Contact forces on a line: energy bounds for AAB, AAAB, AAAAB and AAAAAB with masses 2 : 3

Particles on a continuous line, at zero total momentum, have H = Σpᵢ²/2mᵢ − Σgᵢⱼ δ(xᵢ − xⱼ), with ħ = 1, masses m_A = 2 and m_B = 3, and couplings g_AA = 3 and g_AB = 1. Like particles are bosons. Bound the bottom E of the spectrum of AAB, AAAB, AAAAB and AAAAAB, and test its stability.

Bounds given as decimals are rounded outwards (lower ones down, upper ones up), and decimal values of ε down. Percentages come from the printed numbers.

Pairs. If the kinetic energy is shared out as Σaᵢⱼpᵢⱼ², with pᵢⱼ conjugate to xᵢ − xⱼ, each attractive pair contributes at least −g²/4a. With μ the reduced mass, the naive a = 1/[2μ(N − 1)], for N particles, drops the pairs' overall motion, and Hall and Post's a = (mᵢ + mⱼ)/(2μΣm) does not. Their optimized version also mixes spectators' momenta into each pᵢⱼ (particles are numbered alphabetically). Percentages are gaps to the best upper bound, relative to its size.
For AAB, the attractive pairs AA and AB get a = (1/4, 5/24) and E ≥ −9 + 2 × (−6/5) = −57/5 (68%), or a = (2/7, 25/84) and E ≥ −63/8 + 2 × (−21/25) ≥ −9.555 (40%). With p₁₂ = (p₁ − p₂)/2 and p₁₃ = (p₁ − p₃)/2 + (1/5)p₂, the shares can be a = (0.46366, 0.20184), rounded down, and E ≥ −7.330 (7.7%).
For AAAB, the attractive pairs AA and AB get a = (1/6, 5/36) and E ≥ 3 × (−27/2) + 3 × (−9/5) = −459/10 (98%), or a = (2/9, 25/108) and E ≥ 3 × (−81/8) + 3 × (−27/25) ≥ −33.62 (45%). With p₁₂ = (p₁ − p₂)/2 and p₁₄ = (p₁ − p₄)/2 + (3/16)(p₂ + p₃), the shares can be a = (0.3160, 0.1329), rounded down, and E ≥ −27.01 (17%).
For AAAAB, the attractive pairs AA and AB get a = (1/8, 5/48) and E ≥ 6 × (−18) + 4 × (−12/5) = −588/5 (117%), or a = (2/11, 25/132) and E ≥ 6 × (−99/8) + 4 × (−33/25) ≥ −79.53 (47%). With p₁₂ = (p₁ − p₂)/2 and p₁₅ = (p₁ − p₅)/2 + (1/6)(p₂ + p₃ + p₄), the shares can be a = (0.23868, 0.10185), rounded down, and E ≥ −66.38 (23%).
For AAAAAB, the attractive pairs AA and AB get a = (1/10, 1/12) and E ≥ 10 × (−45/2) + 5 × (−3) = −240 (130%), or a = (2/13, 25/156) and E ≥ 10 × (−117/8) + 5 × (−39/25) = −3081/20 (48%). With p₁₂ = (p₁ − p₂)/2 and p₁₆ = (p₁ − p₆)/2 + (1/6)(p₂ + p₃ + p₄ + p₅), the shares can be a = (0.19283, 0.080578), rounded down, and E ≥ −132.2 (27%).

Orderings. Cut space into the orderings of the particles, and split each contact's g into shares y and y′ for the two orderings that meet there. In one ordering, give the particles numbers u that step up by y from left to right. Completing the squares |∂ᵢΨ + 2mᵢuᵢΨ|², with Σmu shifted to 0, absorbs those shares and leaves the energy ε = −2[Σmu² − (Σmu)²/Σm], so E ≥ min ε. One choice is y = g/2. Another is Barta's, 2mᵢuᵢ = −∂ᵢ ln ψ for ψ = exp(−Σκᵢⱼ|xᵢ − xⱼ|) with κ = μg, and then ε is ψ's local energy. Mirror images are counted together.
For AAB, κ = 3 (AA) and 6/5 (AB).
ordering | ε for y = g/2 | 2mu from ψ | its ε
AAB | −69/7 | −21/5, 9/5, 12/5 | −309/50
ABA | −2 | −21/5, 0, 21/5 | −441/50
Halving is limited by AAB, where u = (0, 3/2, 2) and E ≥ −2[33/2 − 9²/7] = −69/7 (45%). Barta's choice is limited by ABA, and gives E ≥ −441/50 (30%).
For AAAB, κ = 3 (AA) and 6/5 (AB).
ordering | ε for y = g/2 | 2mu from ψ | its ε
AAAB | −34 | −36/5, −6/5, 24/5, 18/5 | −531/25
AABA | −130/9 | −36/5, −6/5, 6/5, 36/5 | −663/25
Halving is limited by AAAB, where u = (0, 3/2, 3, 7/2) and E ≥ −2[237/4 − (39/2)²/9] = −34 (47%). Barta's choice is limited by AABA, and gives E ≥ −663/25 (15%).
For AAAAB, κ = 3 (AA) and 6/5 (AB).
ordering | ε for y = g/2 | 2mu from ψ | its ε
AAAAB | −78 | −51/5, −21/5, 9/5, 39/5, 24/5 | −1257/25
AAABA | −45 | −51/5, −21/5, 9/5, 12/5, 51/5 | −291/5
AABAA | −34 | −51/5, −21/5, 0, 21/5, 51/5 | −1521/25
Halving is limited by AAAAB, where u = (0, 3/2, 3, 9/2, 5) and E ≥ −2[138 − 33²/11] = −78 (44%). Barta's choice is limited by AABAA, and gives E ≥ −1521/25 (12%).
For AAAAAB, κ = 3 (AA) and 6/5 (AB).
ordering | ε for y = g/2 | 2mu from ψ | its ε
AAAAAB | −1905/13 | −66/5, −36/5, −6/5, 24/5, 54/5, 6 | −489/5
AAAABA | −1289/13 | −66/5, −36/5, −6/5, 24/5, 18/5, 66/5 | −2709/25
AAABAA | −981/13 | −66/5, −36/5, −6/5, 6/5, 36/5, 66/5 | −2841/25
Halving is limited by AAAAAB, where u = (0, 3/2, 3, 9/2, 6, 13/2) and E ≥ −2[1047/4 − (99/2)²/13] = −1905/13 (41%). Barta's choice is limited by AAABAA, and gives E ≥ −2841/25 (9.0%).

Best shares. Maximizing min ε, with y + y′ ≥ g at each contact, is a convex problem, whose solution is rounded here. The last column compares its multipliers with the orderings' probabilities in the best one-term trial state, each rounded so that they add up to 1. For AAB:
ordering | y | ε | probability
AAB | 1.5, 0.076 | −6.840 | 0.723 / 0.757
ABA | 0.924, 0.924 | −6.831 | 0.277 / 0.243
So E ≥ −6.840, and with six decimals in y, E ≥ −6.837 (0.49%, 0.04 s).
For AAAB:
ordering | y | ε | probability
AAAB | 1.5, 1.5, −0.36 | −23.20 | 0.585 / 0.626
AABA | 1.5, 0.5, 1.36 | −23.25 | 0.415 / 0.374
So E ≥ −23.25, and with six decimals in y, E ≥ −23.217 (0.36%, <0.01 s).
For AAAAB:
ordering | y | ε | probability
AAAAB | 1.5, 1.5, 1.5, −0.79 | −54.31 | 0.500 / 0.538
AAABA | 1.5, 1.5, 0.07, 1.79 | −54.20 | 0.342 / 0.322
AABAA | 1.5, 0.93, 0.93, 1.5 | −54.16 | 0.158 / 0.140
So E ≥ −54.31, and with six decimals in y, E ≥ −54.25 (0.28%, 0.02 s).
For AAAAAB:
ordering | y | ε | probability
AAAAAB | 1.5, 1.5, 1.5, 1.5, −1.233 | −104.5 | 0.441 / 0.470
AAAABA | 1.5, 1.5, 1.5, −0.366, 2.233 | −104.5 | 0.295 / 0.279
AAABAA | 1.5, 1.5, 0.5, 1.366, 1.5 | −104.4 | 0.264 / 0.251
So E ≥ −104.5, and with six decimals in y, E ≥ −104.42 (0.20%, 0.02 s).

Upper bounds. The state exp(−Σ c × gap between neighbours) is continuous if each rate c depends only on the two groups that the gap separates, and an ordering then has weight Π1/c, as does its mirror image.
For AAB, ψ has c = 21/5 (A|AB) and 12/5 (B|AA), and the weighted mean of its ε gives E ≤ −203/30. Rates (4.2, 2.7) give −6.793, and a sum of six such terms gives −6.804 (0.1 s).
For AAAB, ψ has c = 36/5 (A|AAB), 18/5 (B|AAA) and 42/5 (AA|AB), and the weighted mean of its ε gives E ≤ −23. Rates (7.2, 4.3, 8.6) give −23.111, and a sum of six such terms gives −23.134 (1.1 s).
For AAAAB, ψ has c = 51/5 (A|AAAB), 24/5 (B|AAAA), 72/5 (AA|AAB) and 63/5 (AB|AAA), and the weighted mean of its ε gives E ≤ −269/5. Rates (10, 6, 15, 13) give −53.87, and a sum of six such terms gives −54.10 (2.1 s).
For AAAAAB, ψ has c = 66/5 (A|AAAAB), 6 (B|AAAAA), 102/5 (AA|AAAB), 84/5 (AB|AAAA) and 108/5 (AAA|AAB), and the weighted mean of its ε gives E ≤ −311/3. Rates (13, 7.7, 20, 18, 22) give −104.03, and a sum of six such terms gives −104.21 (5.6 s).

Result. The same method bounds the fragments, whose energies are the break-up thresholds. For AAB, −6.837 ≤ E ≤ −6.804. The thresholds obey E(AA) ≥ −9/2 and E(AB) ≥ −3/5, so AAB is stable by at least 2.3. For AAAB, −23.217 ≤ E ≤ −23.134. The thresholds obey E(AAA) ≥ −18.000, E(AAB) ≥ −6.837 and E(AB) + E(AA) ≥ −5.100, so AAAB is stable by at least 5.1. For AAAAB, −54.25 ≤ E ≤ −54.10. The thresholds obey E(AAAA) ≥ −45.00, E(AAAB) ≥ −23.22, E(AAA) + E(AB) ≥ −18.60 and E(AAB) + E(AA) ≥ −11.34, so AAAAB is stable by at least 9.1. For AAAAAB, −104.42 ≤ E ≤ −104.21. The thresholds obey E(AAAAA) ≥ −90.00, E(AAAAB) ≥ −54.25, E(AAAA) + E(AB) ≥ −45.60 and E(AAAB) + E(AA) ≥ −27.72, and the rest are no lower than the last, so AAAAAB is stable by at least 14.